Borromean windows of AAABB and its parts, in Morse wells

Particles move in the three-dimensional continuum at zero total momentum, with H = Σkᵢpᵢ² + gΣxᵢⱼ v(rᵢⱼ), p = −i∇ and v(r) = 3 exp(−2r) − exp(−r). Here k = ħ²/2m is 1 for A and 1 for B, and x is 0.8 for AA, 1 for AB and 1 for BB. Like particles are bosons. For AAA, AAB, ABB, AAAB, AABB and AAABB, numbered as written, bound the critical g above which H has negative spectrum. Which can be bound while none of their parts is?

Bounds are rounded outwards (lower ones down, upper ones up), which can only narrow a proved window. The table's ratios come from the printed bounds, and are also rounded outwards.

Counting nodes at zero energy shows that p² + gv first binds at g₀ ∈ [3.1332, 3.1333]. So a pair binds at g₀(kᵢ + kⱼ)/x, which is in [7.833, 7.834] for AA, [6.266, 6.267] for AB and [6.266, 6.267] for BB.
If the kinetic energy T is at least Σaᵢⱼpᵢⱼ², with each pᵢⱼ conjugate to rᵢⱼ, then H ≥ 0 for g ≤ g₀ min(a/x). The naive shares (kᵢ + kⱼ)/(number of bodies − 1) drop each pair's overall motion, and Hall and Post's (kᵢ + kⱼ)(mᵢ + mⱼ)/Σm do not. Better still, take a simplex with squared edges Dᵢⱼ, put (Dⱼₗ − Dᵢₗ)/2Dᵢⱼ of each spectator's pₗ into pᵢⱼ, match T whenever pᵢ = −pⱼ and the rest vanish, and tune D until a is nearly proportional to x. Shares and their equations are exact rationals, used unrounded, and decimals of a/x are rounded down. In the other direction, a trial state has negative energy above g = ⟨T⟩/⟨−Σxv⟩.

AAA. For AA, the naive a/x = 5/4 gives 3.916, and Hall and Post's 5/3 gives 5.222.

AAB. For AA and AB, the naive a/x = (5/4, 1) gives 3.133, and Hall and Post's (5/3, 4/3) gives 4.177. Edges D₁₂ = 23 and D₁₃ = 21 give p₁₂ = (p₁ − p₂)/2 and p₁₃ = (p₁ − p₃)/2 − (1/21)p₂. Matching needs
a₁₂ + 0.5998 a₁₃ ≈ 2
(1/4) a₁₂ + 1.2046 a₁₃ ≈ 2
so T ≈ 1.147 p₁₂² + 1.422 (p₁₃² + p₂₃²). Now a/x ≥ (1.433, 1.422), and nothing binds up to 4.455.

ABB. For AB and BB, the naive a/x = (1, 1) gives 3.133, and Hall and Post's (4/3, 4/3) gives 4.177. Edges D₁₂ = 1 and D₂₃ = 1 give p₁₂ = (p₁ − p₂)/2 and p₂₃ = (p₂ − p₃)/2. Matching needs
(5/4) a₁₂ + (1/4) a₂₃ = 2
(1/2) a₁₂ + a₂₃ = 2
so T = (4/3) (p₁₂² + p₁₃²) + (4/3) p₂₃². Now a/x ≥ (4/3, 4/3), and nothing binds up to 4.177.

AAAB. For AA and AB, the naive a/x = (5/6, 2/3) gives 2.088, and Hall and Post's (5/4, 1) gives 3.133. Edges D₁₂ = 11 and D₁₄ = 10 give p₁₂ = (p₁ − p₂)/2 and p₁₄ = (p₁ − p₄)/2 − (1/20)(p₂ + p₃). Matching needs
(3/2) a₁₂ + (121/200) a₁₄ = 2
(1/2) a₁₂ + (281/200) a₁₄ = 2
so T = (320/361) (p₁₂² + p₁₃² + p₂₃²) + (400/361) (p₁₄² + p₂₄² + p₃₄²). Now a/x ≥ (1.108, 1.108), and nothing binds up to 3.471.

AABB. For AA, AB and BB, the naive a/x = (5/6, 2/3, 2/3) gives 2.088, and Hall and Post's (5/4, 1, 1) gives 3.133. Edges D₁₂ = 33, D₁₃ = 31 and D₃₄ = 30 give p₁₂ = (p₁ − p₂)/2, p₁₃ = (p₁ − p₃)/2 − (1/31)p₂ − (1/62)p₄ and p₃₄ = (p₃ − p₄)/2. Matching needs
a₁₂ + 1.1332 a₁₃ ≈ 2
(1/4) a₁₂ + 1.4854 a₁₃ + (1/4) a₃₄ ≈ 2
0.9365 a₁₃ + a₃₄ ≈ 2
so T ≈ 0.8293 p₁₂² + 1.033 (p₁₃² + p₁₄² + p₂₃² + p₂₄²) + 1.033 p₃₄². Now a/x ≥ (1.036, 1.033, 1.032), and nothing binds up to 3.233.

AAABB. For AA, AB and BB, the naive a/x = (5/8, 1/2, 1/2) gives 1.566, and Hall and Post's (1, 4/5, 4/5) gives 2.506. Edges D₁₂ = 43, D₁₄ = 40 and D₄₅ = 38 give p₁₂ = (p₁ − p₂)/2, p₁₄ = (p₁ − p₄)/2 − (3/80)(p₂ + p₃) − (1/40)p₅ and p₄₅ = (p₄ − p₅)/2. Matching needs
(3/2) a₁₂ + 1.1556 a₁₄ ≈ 2
(1/2) a₁₂ + 1.7038 a₁₄ + (1/4) a₄₅ ≈ 2
1.3538 a₁₄ + a₄₅ ≈ 2
so T ≈ 0.6783 (p₁₂² + p₁₃² + p₂₃²) + 0.8502 (p₁₄² + p₁₅² + p₂₄² + p₂₅² + p₃₄² + p₃₅²) + 0.8490 p₄₅². Now a/x ≥ (0.8478, 0.8502, 0.8489), and nothing binds up to 2.656.

Sums of correlated Gaussians (their number and time in brackets) give upper bounds. The last column is the critical g relative to the g at which one of the cluster's pairs first binds, so it is at most 1.
cluster | critical g ≥ | ≤, small basis | ≤, large basis | ratio
AAA | 5.222 | 6.270 (8, 0.2 s) | 6.253 (32, 4.3 s) | [0.666, 0.799]
AAB | 4.455 | 5.409 (8, 0.1 s) | 5.333 (32, 1.6 s) | [0.710, 0.852]
ABB | 4.177 | 5.070 (8, 0.2 s) | 5.004 (32, 1.2 s) | [0.666, 0.799]
AAAB | 3.471 | 4.499 (6, 0.4 s) | 4.420 (28, 6.0 s) | [0.553, 0.706]
AABB | 3.233 | 4.182 (10, 0.5 s) | 4.125 (48, 15 s) | [0.515, 0.659]
AAABB | 2.656 | 3.553 (6, 1.3 s) | 3.502 (28, 31 s) | [0.423, 0.559]
AAA is bound with no bound part for 6.253 < g ≤ 7.833. AAB is bound with no bound part for 5.333 < g ≤ 6.266. ABB is bound with no bound part for 5.004 < g ≤ 6.266. AAAB is bound with no bound part for 4.420 < g ≤ 4.455. AABB is bound with no bound part for 4.125 < g ≤ 4.177. AAABB has negative spectrum before any pair does, but AABB is only excluded up to 3.233, so which of them binds first is undecided.